Is there a gap in a chain of 4 species with biased exchange?

Each site of an infinite chain has the states |0⟩, |1⟩, |2⟩, |3⟩, and H = Σhᵢ, where hᵢ acts on 2 consecutive sites as P₁ + P₂ + P₃ + P₄ + P₅ + (1/2)P₆, with orthogonal projectors on
P₁: 2|01⟩ − |10⟩
P₂: |02⟩ − 4|20⟩
P₃: |03⟩ − 3|30⟩
P₄: |12⟩ − 2|21⟩
P₅: 3|23⟩ − |32⟩
P₆: the span of |11⟩, |22⟩, |33⟩
Bound Δ, the infimum of the positive spectrum over all finite defects and domain walls between zero-energy states.

All bounds are rounded outwards (lower ones down, upper ones up). The percentage width comes from the printed bounds, as does the factor after “at least”, which is rounded down.

The moves conserve the counts N(1), N(2) and N(3). Up to period 3, the repeating patterns on which no term acts are 0 and 13.

Upper bounds. H maps a finite defect in such patterns only to other shapes and positions of it, and any positive level among these is at least Δ (z is the Bloch phase per step, tried at ±1). A search of hundreds of defects for low levels gave these examples:
- …000 2 000… only hops, in steps of 1. On it 17H = 17 − 4z − 4z⁻¹. At z = 1 this is 9/17.
- …000 1 000… only hops, in steps of 1. On it 5H = 5 − 2z − 2z⁻¹. At z = 1 this is 1/5.
- …1313 0 1313… and …3131 0 3131… form a closed class, which travels in steps of 2. On it 10H = [[17,−3−4z⁻¹], [−3−4z,3]]. At z = 1 the lowest level is (10 − 7√2)/10 ≤ 0.0100506.

On 3 sites, h₁+h₂ splits the strings on which it acts into connected classes. Those with the lowest nonzero levels are:
001 010 100: [[4,−2,0], [−2,5,−2], [0,−2,1]]/5, eigenvalues 0, 3/5, 7/5
011 101 110 (and 2 more with this spectrum): [[13,−4,0], [−4,10,−4], [0,−4,7]]/10, characteristic polynomial (x − 1)(100x² − 200x + 59), eigenvalues (10 − √41)/10, 1, (10 + √41)/10
012 021 102 120 201 210: [[85,−34,−34,0,0,0], [−34,73,0,0,−20,0], [−34,0,22,−20,0,0], [0,0,−20,97,0,−34], [0,−20,0,0,148,−34], [0,0,0,−34,−34,85]]/85, eigenvalues 0, 3/5 (×2), 7/5 (×2), 2
022 202 220: [[19,−8,0], [−8,34,−8], [0,−8,49]]/34, characteristic polynomial (x − 1)(1156x² − 2312x + 803), eigenvalues (34 − √353)/34, 1, (34 + √353)/34
031 301 310: [[1,−3,0], [−3,17,−4], [0,−4,2]]/10, characteristic polynomial x(25x² − 50x + 7), eigenvalues 0, (5 − 3√2)/5, (5 + 3√2)/5
033 303 330 (and 2 more with this spectrum): [[6,−3,0], [−3,10,−3], [0,−3,14]]/10, characteristic polynomial (x − 1)(50x² − 100x + 33), eigenvalues (10 − √34)/10, 1, (10 + √34)/10
113 (and 3 more with this spectrum): 1/2
123 132 213: [[11,−3,−4], [−3,1,0], [−4,0,8]]/10, characteristic polynomial x(50x² − 100x + 41), eigenvalues 0, (10 − 3√2)/10, (10 + 3√2)/10

Lower bounds. Let εₘ be the least nonzero level of m consecutive terms with open ends. Terms more than 1 apart commute, so their products are ≥ 0, and ‖h‖ ≤ 1. Squaring the block and adding its translates, as Knabe did, then gives Δ ≥ (mεₘ − 1)/(m − 1), which no length below makes positive. More flexibly, a semidefinite program makes Σᵢⱼhᵢhⱼ/(m − |i − j|) − γΣhᵢ/m + Y⊗1 − 1⊗Y ≥ 0 on the block, where Y acts on the excited states of m − 1 terms, within each class of strings that they connect. Over all translates Y cancels and only distant products are missing, so H² ≥ γH and Δ ≥ γ.
m | largest matrix | εₘ ≥ | in the class of | unknowns in Y | γ | seconds
2 | 6 | 0.1514 | 031 | 8 | none | 0.03
3 | 12 | 0.0842 | 0031 | 100 | 0.00967 | 0.2
4 | 30 | 0.0548 | 00031 | 960 | 0.0100504 | 0.7
5 | 90 | 0.0399 | 000031 | – | not run | 0.2

What mattered at m = 4. Each version of that inequality is limited by a worst block state (uncertified), whose products at distance 0, 1, … add up to about the best γ, in units of its energy. With Y = 0 it has 11, 34, 39, 16% of its energy on successive terms, whereas Y forces equal shares.
version | % of its energy in the leading parts of h | products by distance | γ
Y = 0 | P₁: 51, P₃: 49 | 1.000, −1.262, 0.004, 0.0001 | none
no products beyond distance 1 | P₁: 57, P₃: 43 | 1.0000, −0.9997 | 0.000277
full | P₁: 50, P₃: 50 | 1.0000, −0.9899, ≈0, ≈0 | 0.0100504

So 0.0100504 ≤ Δ ≤ 0.0100506, a width of 0.0020% of the upper bound. The level ε₅ exceeds Δ by a factor of at least 3.9.